The anatomy of a DQG certificate for AsP, (10e, 8o)

The bond length is set to 1.99 Å. H is the Coulomb Hamiltonian of 10 electrons in the 8 natural orbitals of a ¹A₁ CASSCF/cc-pVDZ solution, with 19 inner orbitals (10 a₁, 1 a₂, 4 b₁, 4 b₂) kept full. This finite model is defined by its integrals in double precision, and its lower bounds say nothing about the continuum.

Orbitals (C2v labels; main atomic weights):
1 (a₁): mainly s (σ); As 4s 54%, P 3s 42%
2 (a₁): mainly s (σ); P 3s 42%, As 4s 33%
3 (a₁): σ; As 4p 48%, P 3p 48%
4 (b₁), 5 (b₂): π; P 3p 50%, As 4p 49%
6 (b₁), 7 (b₂): π*; P 3p 49%, As 4p 50%
8 (a₁): σ*; As 4p 38%, P 3p 35%

The determinant Φ with occupations |22222000⟩ lies at −2574.9021 hartree. E is H's lowest singlet eigenvalue, in millihartree (mEh) from there, and −E will be called the correlation energy. Which spin and symmetry blocks of the D, Q and G conditions carry the lower bound, and which squares hold its slack?

Energy bounds are rounded outwards (lower ones down, upper ones up). The gaps and percentages that follow come from the printed numbers, except the channels' shares in Φ and Ψ, which are rounded to add up to 100%.

⟨H⟩ is linear in the one- and two-electron density matrices (the moments), so its minimum under conditions that every state obeys is a lower bound, here certified in interval arithmetic. The minimizing moments are called the optimum. With annihilators a, occupations n = a†a and their total N, ⟨B†B⟩ ≥ 0 for any linear combination B of monomials aa (D), a†a† (Q) or a†a (G). For aaa (T1) or a†aa (T2), the three-electron terms cancel in ⟨B†B + BB†⟩ ≥ 0. T2′ is ⟨B†B + CC†⟩ ≥ 0, where C is of type a†aa and B adds single annihilators to it. The moments are spin-invariant, and obey the sum rules ⟨X(N − 10)⟩ = ⟨XS_z⟩ = 0 for X = 1 or a†a. So the 10 electrons form 15 singlet and 30 triplet pairs, and the 6 holes 6 and 9. The singlet operators are P(p,q) = (a_p↑a_q↓ + a_q↑a_p↓)/√2, P(p,p) = a_p↑a_p↓ and C(p,q) = (a†_p↑a_q↑ + a†_p↓a_q↓)/√2, and the triplets are represented by R(p,q) = a_p↑a_q↑ and M(p,q) = a†_p↑a_q↓. Each condition thus splits into a singlet and a triplet channel, which are matrices with a row for each operator.

Full CI (328 ¹A₁ functions) gives a state Ψ with the leading weights |22222000⟩ 0.891, |22211110⟩ 0.025, |22202200⟩ 0.024, |22220020⟩ 0.024, |22112101⟩ 0.0081, |22121011⟩ 0.0081 and occupations 1.994, 1.986, 1.972, 1.908, 1.908, 0.100, 0.100, 0.032. Ψ proves E ≤ −95.637 and is numerically exact, so a lower bound's gap to that is its own slack. DQG gives E ≥ −104.89 in 0.1 s, a gap of 9.253 mEh, or 9.7% of the correlation energy.

The multipliers found write H − L = Σ w B†B, with L the bound and w ≥ 0 in mEh, up to the sum rules and the spin average. So in Φ the squares add up to −L = 104.89 mEh. These are the largest, with the leading terms of each normalized B (all such details are uncertified).
block | terms of B that annihilate Φ | its other terms | w | ⟨B†B⟩ in Φ | product
G singlet A₁ | 0.63 C(3,8) + 0.42 C(4,6) + 0.42 C(5,7) + … | 0.19 C(6,4) + 0.19 C(7,5) + 0.12 C(8,3) + 0.04 C(2,2) − 0.04 C(1,1) | 778 | 0.088 | 68.5
Q singlet A₁ | 0.81 P†(2,2) + 0.50 P†(1,1) + 0.20 P†(1,3) + … | 0.09 P†(6,6) + 0.09 P†(7,7) + 0.06 P†(8,8) | 695 | 0.021 | 14.6
G triplet A₁ | 0.61 M(1,8) − 0.50 M(3,8) − 0.36 M(4,6) + … | 0.11 M(6,4) + 0.11 M(7,5) + 0.05 M(8,3) − 0.03 M(8,1) | 293 | 0.028 | 8.20
D singlet A₁ | 0.90 P(8,8) + 0.28 P(6,6) + 0.28 P(7,7) + … | 0.08 P(3,3) + 0.07 P(2,2) + 0.07 P(4,4) + 0.07 P(5,5) + 0.04 P(1,1) + … | 142 | 0.023 | 3.27
That is 90% of the sum.

In Ψ they add up to the gap, and the bound would be exact if every B annihilated Ψ. These are the largest there.
block | terms of B that annihilate Φ | its other terms | w | ⟨B†B⟩ in Ψ | product
G singlet A₁ | 0.63 C(3,8) + 0.42 C(4,6) + 0.42 C(5,7) + … | 0.19 C(6,4) + 0.19 C(7,5) + 0.12 C(8,3) + 0.04 C(2,2) − 0.04 C(1,1) | 778 | 0.0017 | 1.32
Q singlet A₁ | 0.81 P†(2,2) + 0.50 P†(1,1) + 0.20 P†(1,3) + … | 0.09 P†(6,6) + 0.09 P†(7,7) + 0.06 P†(8,8) | 695 | 0.0011 | 0.765
G singlet B₁ | 0.76 C(6,8) + 0.35 C(4,3) + 0.33 C(4,8) + … | 0.03 C(6,2) − 0.02 C(6,1) − 0.01 C(6,3) + 0.01 C(8,4) | 209 | 0.0021 | 0.439
G singlet B₂ | 0.76 C(7,8) + 0.35 C(5,3) + 0.33 C(5,8) + … | 0.03 C(7,2) − 0.02 C(7,1) − 0.01 C(7,3) + 0.01 C(8,5) | 209 | 0.0021 | 0.439
That is 32% of the sum.

Each channel's share of those two sums, over all its squares before rounding, and the bound without it:
channel | rows | in Φ | in Ψ | E ≥ without it | factor on the gap
D singlet | 36 | 3% | 3% | −106.63 | ×1.19
D triplet | 28 | < 1% | < 1% | −104.89 | ×1.00
Q singlet | 36 | 18% | 23% | −132.7 | ×4.01
Q triplet | 28 | < 1% | 7% | −106.55 | ×1.18
G singlet | 64 | 70% | 56% | −525 | ×46.4
G triplet | 64 | 9% | 11% | −111.53 | ×1.72

Without the G singlet, the optimum violates G, for example on orbitals 4, 5 [π] and 6, 7 [π*]. Take B₁ = a†₇↑a₅↑, B₂ = a†₄↑a₆↑ and B₃ = a†₄↓a₆↓.
rounded mean of | Ψ | optimum
B₁†B₁ = n₅↑(1−n₇↑) = n₅↑ − n₅↑n₇↑ | 0.947 | 0.802
B₂†B₂ = (1−n₄↑)n₆↑ = n₆↑ − n₄↑n₆↑ | 0.043 | 0.195
B₃†B₃ = (1−n₄↓)n₆↓ = n₆↓ − n₄↓n₆↓ | 0.043 | 0.195
B₁†B₂ = a†₅↑a₇↑a†₄↑a₆↑ = a†₄↑a†₅↑a₇↑a₆↑ | −0.044 | −0.395
B₁†B₃ = a†₅↑a₇↑a†₄↓a₆↓ = a†₄↓a†₅↑a₇↑a₆↓ | −0.094 | −0.395
B₂†B₃ = a†₆↑a₄↑a†₄↓a₆↓ = −a†₄↓a†₆↑a₆↓a₄↑ | 0.012 | 0.000
For B = B₁ + B₂ + B₃, the last column gives ⟨B†B⟩ = 0.802 + 0.195 + 0.195 − 2×0.395 − 2×0.395 + 2×0.000 = −0.388, against 0.781 in Ψ.

Without the Q singlet, the optimum violates Q, for example on orbitals 2 [mainly s (σ)], 4 [π] and 6 [π*]. Take B₁ = a†₆↑a†₆↓, B₂ = a†₄↑a†₄↓ and B₃ = a†₂↑a†₂↓.
rounded mean of | Ψ | optimum
B₁†B₁ = (1−n₆↑)(1−n₆↓) = 1 − n₆↑ − n₆↓ + n₆↑n₆↓ | 0.932 | 0.907
B₂†B₂ = (1−n₄↑)(1−n₄↓) = 1 − n₄↑ − n₄↓ + n₄↑n₄↓ | 0.028 | 0.033
B₃†B₃ = (1−n₂↑)(1−n₂↓) = 1 − n₂↑ − n₂↓ + n₂↑n₂↓ | 0.006 | 0.017
B₁†B₂ = a₆↓a₆↑a†₄↑a†₄↓ = a†₄↑a†₄↓a₆↓a₆↑ | −0.158 | −0.196
B₁†B₃ = a₆↓a₆↑a†₂↑a†₂↓ = a†₂↑a†₂↓a₆↓a₆↑ | −0.051 | −0.124
B₂†B₃ = a₄↓a₄↑a†₂↑a†₂↓ = a†₂↑a†₂↓a₄↓a₄↑ | 0.010 | −0.018
For B = B₁ + 2B₂ + 2B₃, the last column gives ⟨B†B⟩ = 0.907 + 4×0.033 + 4×0.017 − 4×0.196 − 4×0.124 − 8×0.018 = −0.317, against 0.312 in Ψ.

Without the G triplet, the optimum violates G, for example on orbital 2 [mainly s (σ)]. For B = a†₂↑a₂↓, B†B = (1−n₂↑)n₂↓ = n₂↓ − n₂↑n₂↓ has the rounded mean 0.000 in Ψ, but −0.010 in that optimum.

Without the D singlet, the optimum violates D, for example on orbitals 4 [π] and 6, 7 [π*]. Take B₁ = a₄↓a₄↑, B₂ = a₆↓a₆↑ and B₃ = a₇↓a₇↑.
rounded mean of | Ψ | optimum
B₁†B₁ = n₄↑n₄↓ | 0.9362 | 0.9332
B₂†B₂ = n₆↑n₆↓ | 0.0320 | 0.0333
B₃†B₃ = n₇↑n₇↓ | 0.0320 | 0.0333
B₁†B₂ = a†₄↑a†₄↓a₆↓a₆↑ | −0.1578 | −0.1748
B₁†B₃ = a†₄↑a†₄↓a₇↓a₇↑ | −0.0149 | −0.0175
B₂†B₃ = a†₆↑a†₆↓a₇↓a₇↑ | 0.0082 | −0.0139
For B = B₁ + 4B₂ + 2B₃, the last column gives ⟨B†B⟩ = 0.9332 + 16×0.0333 + 4×0.0333 − 8×0.1748 − 4×0.0175 − 16×0.0139 = −0.0916, against 0.3854 in Ψ.

Without the Q triplet, the optimum violates Q, for example on orbitals 1, 2 [mainly s (σ)], 4 [π] and 6 [π*]. Take B₁ = a†₁↑a†₂↑ and B₂ = a†₄↑a†₆↑.
rounded mean of | Ψ | optimum
B₁†B₁ = (1−n₁↑)(1−n₂↑) = 1 − n₁↑ − n₂↑ + n₁↑n₂↑ | 0.000 | 0.002
B₂†B₂ = (1−n₄↑)(1−n₆↑) = 1 − n₄↑ − n₆↑ + n₄↑n₆↑ | 0.003 | 0.000
B₁†B₂ = a₂↑a₁↑a†₄↑a†₆↑ = a†₄↑a†₆↑a₂↑a₁↑ | 0.000 | 0.005
In the last column B₂ has a mean square of about zero, which by Cauchy–Schwarz leaves no room for such a cross term. For B = B₁ − B₂, ⟨B†B⟩ = 0.002 + 0.000 − 2×0.005 = −0.008, against 0.003 in Ψ.

Dropping a single symmetry block of G gives these lower bounds, and factors on the gap.
symmetry | rows | singlet | triplet
A₁ | 24 | −525 (×46.4) | −111.33 (×1.70)
A₂ | 8 | −106.74 (×1.20) | −104.89 (×1.00)
B₁ | 16 | −107.95 (×1.33) | −104.89 (×1.00)
B₂ | 16 | −107.95 (×1.33) | −104.89 (×1.00)

Adding three-index channels to DQG, one at a time:
added | rows | E ≥ | gap closed | seconds
T1 doublet | 168 | −102.31 | 28% | 0.2
T1 quartet | 56 | −104.87 | 0.2% | 0.1
T2′ doublet | 520 | −96.524 | 90% | 1.4
T2′ quartet | 224 | −100.68 | 45% | 0.3
all four | 968 | −96.524 | 90% | 2.0